Lowest energy at 4 flux quanta per cell in a rectangular lattice with plane group p2mm

A spinless charge in the infinite plane has H = (−i∇ − A)² + V, with

V = 0.1 C₁ − 0.1 C₂ + 0.05 C₃
C₁ = cos x
C₂ = cos x cos y
C₃ = cos 2x

The coordinates are the phases bᵢ·r of the cell's reciprocal basis, so ∇² = ∂x² + 1.5∂y², with energies in units of ħ²b₁²/2m. Reciprocal vectors G = (h, j) have integer entries, and |G|² = h² + 1.5j². Lengths are in units of 1/b₁. The field B = curl A is uniform, and B times the cell's area is 2π × 4. Bound the bottom E₀ of the spectrum.

Bounds are rounded outwards (lower ones down, upper ones up) unless marked ≈, and the factors exp(−X/2) and √(1 − exp(−X)) below are rounded up. Percentages come from the printed numbers.

The cell's area is 4π²/√1.5, so B ≈ 0.779696801, and without V the Landau levels are (2n + 1)B. Term by term V ≥ −(0.1×1 + 0.1×1 + 0.05×1) = −0.25, and subdividing the cell proves V ≥ v = −0.151. Hence E₀ ≥ B + v ≥ 0.6286. By the diamagnetic inequality, E₀ is also at least its value with no field, which plane waves put above −0.0061. To mix the two, let K = (−i∇ − A)² ≥ B and write H = 0.9K + (0.1K + V). The bracket is at least the bottom of −0.1∇² + V, which plane waves put above −0.0446. So E₀ ≥ 0.9B − 0.0446 ≥ 0.6571, better than either.

Let P project on the lowest Landau level. It turns a wave exp(iG·r) into exp(−X/2) times a unitary, with X = |G|²/2B. These are the waves of V and V²:

wave | G² | sum of coefficients' sizes ≤ | X | exp(−X/2) ≤
C₁ | 1 | 1 | 0.6413 | 0.726
C₂ | 2.5 | 1 | 1.603 | 0.449
C₃ | 4 | 1 | 2.565 | 0.278
C₄ = cos y | 1.5 | 1 | 0.962 | 0.619
C₅ = cos 2x cos y | 5.5 | 1 | 3.53 | 0.172
C₆ = cos 2y | 6 | 1 | 3.848 | 0.147
C₇ = cos 3x | 9 | 1 | 5.77 | 0.056
C₈ = cos 2x cos 2y | 10 | 1 | 6.41 | 0.041
C₉ = cos 3x cos y | 10.5 | 1 | 6.73 | 0.035
C₁₀ = cos 4x | 16 | 1 | 10.3 | 0.006

So ‖PVP‖ ≤ 0.1×0.726 + 0.1×0.449 + 0.05×0.278 = 0.1314. Each wave leaks out of the level with amplitude √(1 − exp(−X)), so the squared coupling to higher levels is at most (0.1×0.689 + 0.1×0.894 + 0.05×0.961)² ≤ 0.0426. It's also at most ‖PV²P‖, and
V² = 0.00875 + 0.005 C₁ − 0.005 C₂ + 0.0075 C₃ − 0.01 C₄ − 0.01 C₅ + 0.0025 C₆ + 0.005 C₇ + 0.0025 C₈ − 0.005 C₉ + 0.00125 C₁₀
makes that at most 0.00875 + 0.005×0.726 + 0.005×0.449 + 0.0075×0.278 + 0.01×0.619 + 0.01×0.172 + 0.0025×0.147 + 0.005×0.056 + 0.0025×0.041 + 0.005×0.035 + 0.00125×0.006 ≤ 0.0256. The two blocks of H are at least B − 0.1314 ≥ 0.64829 and 3B + v ≥ 2.18809. The 2×2 matrix with that diagonal and squared coupling 0.0256 gives E₀ ≥ 0.6318, which is no improvement. From above, the level's Gaussian state damps each wave by exp(−X). Centred at (1, 1)π, where C₁ ≈ −1.00, C₂ ≈ 1.00 and C₃ ≈ 1.00, it gives E₀ ≤ 0.7108.

The unitaries for (1, 0) and (0, 1) commute up to exp(±2πi × 1/4), so they reduce to 4×4 clock and shift matrices, times phases exp(iθ₁) and exp(iθ₂). Now let P keep N levels. At each θ, Ritz's method gives an upper bound. Any E < (2N + 1)B + v is a lower one if no eigenvalue falls below it on subtracting [PV²P − (PVP)²]/[(2N + 1)B + v − E] (Schur). The best state's energy is stationary in θ, so a grid of half-spacing δ misses it by at most ½Σ|V(G)|(|h| + |j|)²δ² ≈ 0.350δ², an allowance that the lower bounds include.

N | (2N + 1)B + v | E₀ ≥ | E₀ ≤ | width/(B − E₀) | allowance for θ | time
1 | 2.19 | 0.7033 | 0.7060 | 3.6% | 7.4×10⁻⁵ | 0.5 s
2 | 3.75 | 0.70414 | 0.70471 | 0.76% | 8.2×10⁻⁶ | 1.6 s
4 | 6.87 | 0.704265 | 0.704342 | 0.10% | 8.2×10⁻⁶ | 2.0 s
8 | 13.10 | 0.7042802 | 0.7042888 | 0.011% | 8.2×10⁻⁶ | 3.4 s

So 0.7042802 ≤ E₀ ≤ 0.7042888, and the lattice lowers the energy by between 0.0754080 and 0.0754167. The lowest level's upper bound alone finds 98% of the proved 0.0754080. At other fields:

flux quanta | B | E₀ | B − E₀
0 | 0 | [−0.0061, −0.0060] | [0.0060, 0.0061]
2 | 0.38985 | [0.3384, 0.3388] | [0.0510, 0.0515]
4 | 0.779696801 | [0.7042802, 0.7042888] | [0.0754080, 0.0754167]
8 | 1.55939 | [1.4542, 1.4545] | [0.1048, 0.1052]